The anatomy of a DQG certificate for BBr₂, (13e, 10o)

The model geometry is C2v, with these bond lengths in Å: each B–Br 1.88. Angle: Br1–B–Br2 126°. H is the Coulomb Hamiltonian of 13 electrons in the 10 natural orbitals of a ²A₁ CASSCF/cc-pVDZ solution, with 31 inner orbitals (12 a₁, 4 a₂, 4 b₁, 11 b₂) kept full. This finite model is defined by its integrals in double precision, and its lower bounds say nothing about the continuum.

Orbitals (C2v labels; main atomic weights):
1 (b₂): nonbonding; Br 4p 99%
2 (a₁): in-plane π(B–Br); Br 4p 90%, B 2p 9%
3 (a₂): nonbonding π; Br 4p 100%
4 (b₁): π(B–Br); Br 4p 82%, B 2p 18%
5 (a₁): σ(B–Br); Br 4p 62%, B 2s 30%
6 (b₂): σ(B–Br); Br 4p 71%, B 2p 27%
7 (a₁): on B; B 2p 54%, B 2s 32%
8 (b₁): π*(B–Br); B 2p 75%, Br 4p 17%
9 (a₁): σ*(B–Br); Br 4p 33%, B 2s 27%, B 2p 26%
10 (b₂): σ*(B–Br); B 2p 49%, Br 4p 27%, non-valence 17%

The determinant Φ with occupations |2222221000⟩ and unpaired spins up lies at −5169.4627 hartree. E is H's lowest doublet eigenvalue, in millihartree (mEh) from there, and −E will be called the correlation energy. Which spin and symmetry blocks of the D, Q and G conditions carry the lower bound, and which squares hold its slack?

Energy bounds are rounded outwards (lower ones down, upper ones up). The gaps and percentages that follow come from the printed numbers, except the channels' shares in Φ and Ψ, which are rounded to add up to 100%.

⟨H⟩ is linear in the one- and two-electron density matrices (the moments), so its minimum under conditions that every state obeys is a lower bound, here certified in interval arithmetic. The minimizing moments are called the optimum. With annihilators a, occupations n = a†a and their total N, ⟨B†B⟩ ≥ 0 for any linear combination B of monomials aa (D), a†a† (Q) or a†a (G). The moments are averaged over the doublet (Φ's and Ψ's below, too), and obey the sum rules ⟨S²⟩ = 3/4 and ⟨X(N − 13)⟩ = 0 for X = 1 or a†a. So the 13 electrons form 24 singlet and 54 triplet pairs, and the 7 holes 15/2 and 27/2. The singlet operators are P(p,q) = (a_p↑a_q↓ + a_q↑a_p↓)/√2, P(p,p) = a_p↑a_p↓ and C(p,q) = (a†_p↑a_q↑ + a†_p↓a_q↓)/√2, and the triplets are represented by R(p,q) = a_p↑a_q↑ and M(p,q) = a†_p↑a_q↓. Each condition thus splits into a singlet and a triplet channel, which are matrices with a row for each operator.

Full CI (3,498 ²A₁ functions) gives a state Ψ with the leading weights |2222221000⟩ 0.954, |2222111011⟩ 0.0055, |2221211101⟩ 0.0042, |2221121110⟩ 0.0039, |2212211110⟩ 0.0033, |2222021020⟩ 0.0030 and occupations 1.997, 1.995, 1.990, 1.982, 1.975, 1.973, 1.003, 0.031, 0.030, 0.024. Ψ proves E ≤ −56.36 and is numerically exact, so a lower bound's gap to that is its own slack. DQG gives E ≥ −69.25 in 0.5 s, a gap of 12.89 mEh, or 23% of the correlation energy.

The multipliers found write H − L = Σ w B†B, with L the bound and w ≥ 0 in mEh, up to the sum rules and the spin average. So in Φ the squares add up to −L = 69.25 mEh. These are the largest, with the leading terms of each normalized B (all such details are uncertified).
block | terms of B that annihilate Φ | its other terms | w | ⟨B†B⟩ in Φ | product
G singlet A₁ | 0.57 C(6,10) − 0.56 C(5,9) + 0.36 C(4,8) + … | −0.22 C(7,7) + 0.11 C(10,6) + 0.10 C(8,4) − 0.10 C(9,5) − 0.07 C(7,2) + … | 864 | 0.037 | 32.0
G singlet B₂ | 0.38 C(6,9) − 0.34 C(5,6) + 0.33 C(9,10) + … | −0.06 C(8,3) + 0.05 C(9,6) + 0.03 C(7,1) − 0.02 C(10,5) − 0.02 C(10,7) + … | 1028 | 0.0081 | 8.33
Q singlet A₁ | 0.50 P†(3,3) + 0.45 P†(1,1) + 0.41 P†(4,4) + … | 0.07 P†(8,8) + 0.06 P†(9,9) + 0.05 P†(10,10) | 305 | 0.012 | 3.66
G triplet A₁ | 0.49 M(6,10) + 0.40 M(10,10) + 0.38 M(5,5) + … | 0.05 M(9,5) − 0.05 M(10,6) + 0.04 M(9,7) + 0.03 M(7,7) − 0.02 M(8,4) + … | 520 | 0.0060 | 3.12
That is 68% of the sum.

In Ψ they add up to the gap, and the bound would be exact if every B annihilated Ψ. These are the largest there.
block | terms of B that annihilate Φ | its other terms | w | ⟨B†B⟩ in Ψ | product
G singlet B₂ | 0.38 C(6,9) − 0.34 C(5,6) + 0.33 C(9,10) + … | −0.06 C(8,3) + 0.05 C(9,6) + 0.03 C(7,1) − 0.02 C(10,5) − 0.02 C(10,7) + … | 1028 | 0.0011 | 1.13
G triplet A₁ | 0.64 M(5,5) − 0.36 M(8,8) − 0.27 M(10,10) + … | −0.03 M(9,7) + 0.02 M(10,6) − 0.01 M(9,5) − 0.01 M(7,5) + … | 155 | 0.0046 | 0.713
G singlet A₁ | 0.52 C(5,9) + 0.41 C(5,7) + 0.34 C(9,9) + … | −0.42 C(7,7) + 0.26 C(5,5) + 0.18 C(6,6) − 0.07 C(3,3) + … | 215 | 0.0030 | 0.645
G triplet A₁ | 0.49 M(6,10) + 0.40 M(10,10) + 0.38 M(5,5) + … | 0.05 M(9,5) − 0.05 M(10,6) + 0.04 M(9,7) + 0.03 M(7,7) − 0.02 M(8,4) + … | 520 | 0.0012 | 0.624
That is 24% of the sum.

Each channel's share of those two sums, over all its squares before rounding, and the bound without it:
channel | rows | in Φ | in Ψ | E ≥ without it | factor on the gap
D singlet | 55 | 5% | 7% | −73.51 | ×1.33
D triplet | 45 | < 1% | < 1% | −69.25 | ×1.00
Q singlet | 55 | 13% | 17% | −81.1 | ×1.92
Q triplet | 45 | 2% | 10% | −72.92 | ×1.28
G singlet | 100 | 69% | 43% | −293 | ×18.4
G triplet | 100 | 11% | 23% | −74.81 | ×1.43

Without the G singlet, the optimum violates G, for example on orbitals 5, 6 [σ(B–Br)] and 9, 10 [σ*(B–Br)]. Take B₁ = a†₁₀↑a₆↑, B₂ = a†₁₀↓a₆↓ and B₃ = a†₅↑a₉↑.
rounded mean of | Ψ | optimum
B₁†B₁ = n₆↑(1−n₁₀↑) = n₆↑ − n₆↑n₁₀↑ | 0.983 | 0.909
B₂†B₂ = n₆↓(1−n₁₀↓) = n₆↓ − n₆↓n₁₀↓ | 0.983 | 0.909
B₃†B₃ = (1−n₅↑)n₉↑ = n₉↑ − n₅↑n₉↑ | 0.008 | 0.051
B₁†B₂ = a†₆↑a₁₀↑a†₁₀↓a₆↓ = −a†₆↑a†₁₀↓a₁₀↑a₆↓ | 0.004 | −0.002
B₁†B₃ = a†₆↑a₁₀↑a†₅↑a₉↑ = a†₅↑a†₆↑a₁₀↑a₉↑ | 0.015 | 0.229
B₂†B₃ = a†₆↓a₁₀↓a†₅↑a₉↑ = a†₅↑a†₆↓a₁₀↓a₉↑ | 0.042 | 0.215
For B = B₁ + B₂ − 3B₃, the last column gives ⟨B†B⟩ = 0.909 + 0.909 + 9×0.051 − 2×0.002 − 6×0.229 − 6×0.215 = −0.391, against 1.704 in Ψ.

Without the Q singlet, the optimum violates Q, for example on orbitals 5 [σ(B–Br)] and 7 [on B]. Take B₁ = a†₅↑a†₅↓ and B₂ = a†₇↑a†₇↓.
rounded mean of | Ψ | optimum
B₁†B₁ = (1−n₅↑)(1−n₅↓) = 1 − n₅↑ − n₅↓ + n₅↑n₅↓ | 0.005 | 0.012
B₂†B₂ = (1−n₇↑)(1−n₇↓) = 1 − n₇↑ − n₇↓ + n₇↑n₇↓ | 0.003 | −0.009
B₁†B₂ = a₅↓a₅↑a†₇↑a†₇↓ = a†₇↑a†₇↓a₅↓a₅↑ | 0.000 | −0.047
The last column's −0.009 for B₂ is already impossible, and the cross term makes it worse. For B = B₁ + B₂, ⟨B†B⟩ = 0.012 − 0.009 − 2×0.047 = −0.091, against 0.008 in Ψ.

Without the G triplet, the optimum violates G, for example on orbital 5 [σ(B–Br)]. For B = a†₅↑a₅↓, B†B = (1−n₅↑)n₅↓ = n₅↓ − n₅↑n₅↓ has the mean 0.007 in Ψ, but −0.006 in that optimum.

Without the D singlet, the optimum violates D, for example on orbitals 7 [on B] and 8 [π*(B–Br)]. Take B₁ = a₈↓a₈↑ and B₂ = a₇↓a₇↑.
rounded mean of | Ψ | optimum
B₁†B₁ = n₈↑n₈↓ | 0.006 | 0.009
B₂†B₂ = n₇↑n₇↓ | 0.006 | 0.001
B₁†B₂ = a†₈↑a†₈↓a₇↓a₇↑ | 0.000 | −0.055
In the last column the cross term's size exceeds the Cauchy–Schwarz limit √(0.009×0.001) = 0.003. For B = B₁ + B₂, ⟨B†B⟩ = 0.009 + 0.001 − 2×0.055 = −0.100, against 0.012 in Ψ.

Without the Q triplet, the optimum violates Q, for example on orbitals 1 [nonbonding], 2 [in-plane π(B–Br)], 3 [nonbonding π] and 4 [π(B–Br)]. Take B₁ = a†₂↑a†₄↑ and B₂ = a†₁↑a†₃↑.
rounded mean of | Ψ | optimum
B₁†B₁ = (1−n₂↑)(1−n₄↑) = 1 − n₂↑ − n₄↑ + n₂↑n₄↑ | 0.0002 | 0.0021
B₂†B₂ = (1−n₁↑)(1−n₃↑) = 1 − n₁↑ − n₃↑ + n₁↑n₃↑ | 0.0002 | −0.0010
B₁†B₂ = a₄↑a₂↑a†₁↑a†₃↑ = a†₁↑a†₃↑a₄↑a₂↑ | 0.0002 | −0.0038
The last column's −0.0010 for B₂ is already impossible, and the cross term makes it worse. For B = B₁ + B₂, ⟨B†B⟩ = 0.0021 − 0.0010 − 2×0.0038 = −0.0065, against 0.0008 in Ψ.

Dropping a single symmetry block of G gives these lower bounds, and factors on the gap.
symmetry | rows | singlet | triplet
A₁ | 30 | −272 (×16.7) | −73.67 (×1.34)
A₂ | 20 | −70.43 (×1.09) | −69.61 (×1.03)
B₁ | 22 | −72.17 (×1.23) | −70.23 (×1.08)
B₂ | 28 | −133.3 (×5.97) | −70.96 (×1.13)